Ground state of 5 logarithmic charges on the interval (−1, 1) beside 3 fixed charges

5 classical unit charges move on the interval (−1, 1), with the pair energy −ln|x − x′|. Each also has the energy U(x) = −(3/2) ln|x + 1| − 2 ln|x| − 5 ln|x − 1|, from a charge 3/2 fixed at −1, a charge 2 fixed at 0 and a charge 5 fixed at 1. Find the lowest energy E₀, and how many charges lie on each side of 0.

Bounds, including the cost of any other n, are rounded outwards (lower ones down, upper ones up). Gaps come from the printed bounds.

With the order fixed, and the number n of charges left of 0, every term is convex, so the energy lies above its tangent plane and a stationary point is that sector's minimum. Following Stieltjes, let y = Π(x − x_i). The force on x_i from the other mobile charges is y″/(2y′), and must equal U′ = −(3/2)/(x + 1) − 2/x − 5/(x − 1). So (x³ − x)y″ + (17x² + 7x − 4)y′ vanishes at all 5 zeros of y, and is a multiple of y. The leading power fixes the factor as 105x + λ, with λ still free.

Moving 105xy to the left leaves a tridiagonal eigenvalue problem for λ:
1 ↦ −105x
x ↦ −88x² + 7x − 4
x² ↦ −69x³ + 14x² − 10x
x³ ↦ −48x⁴ + 21x³ − 18x²
x⁴ ↦ −25x⁵ + 28x⁴ − 28x³
x⁵ ↦ 35x⁵ − 40x⁴
The leading minors of λ minus this matrix, by the three-term recursion, are
λ
λ² − 7λ − 420
λ³ − 21λ² − 1202λ + 5880
λ⁴ − 42λ³ − 2003λ² + 39816λ + 398160
λ⁵ − 70λ⁴ − 2171λ³ + 124124λ² + 898800λ − 19051200
λ⁶ − 105λ⁵ − 721λ⁴ + 242109λ³ − 1442540λ² − 90325200λ + 268632000

The last has 6 real roots. Each gives a y with a different n, as isolating its zeros in interval arithmetic shows, so every sector is covered. Σx and E use the unrounded zeros.
λ | Σx | zeros | n | E, at least
−41.345 | −3.054 | −0.925, −0.804, −0.641, −0.446, −0.238 | 5 | 15.5213
−19.101 | −2.164 | −0.914, −0.774, −0.583, −0.348, 0.455 | 4 | 13.152026
2.904 | −1.284 | −0.899, −0.732, −0.494, 0.294, 0.547 | 3 | 13.9213
26.627 | −0.335 | −0.875, −0.657, 0.195, 0.394, 0.608 | 2 | 17.8234
53.144 | 0.726 | −0.825, 0.135, 0.29, 0.468, 0.657 | 1 | 25.1587
82.771 | 1.911 | 0.099, 0.22, 0.367, 0.528, 0.697 | 0 | 36.4307
Each sector attains its E, so 13.152026 ≤ E₀ ≤ 13.152027, with n = 4. Any other n costs at least 0.76 more. For n = 4, y ≈ x⁵ + 2.164x⁴ + 1.290x³ − 0.1284x² − 0.3122x − 0.06538.

Cluster bounds, for comparison. Averaging over all subsets of m charges, E is 20/(m(m − 1)) times the mean energy of a subset in the weaker field tU, with t = (m − 1)/4. The same equation gives a subset's minimum. The last column is the gap per pair, relative to the unit coupling.
m | t | best positions | minimum | factor | lower bound | gap
2 | 1/4 | −0.821, 0.434 | 0.76102 | 10 | 7.610 | 55%
3 | 1/2 | −0.878, −0.534, 0.448 | 3.07668 | 10/3 | 10.255 | 29%
4 | 3/4 | −0.901, −0.7, −0.413, 0.453 | 7.17659 | 5/3 | 11.960 | 12%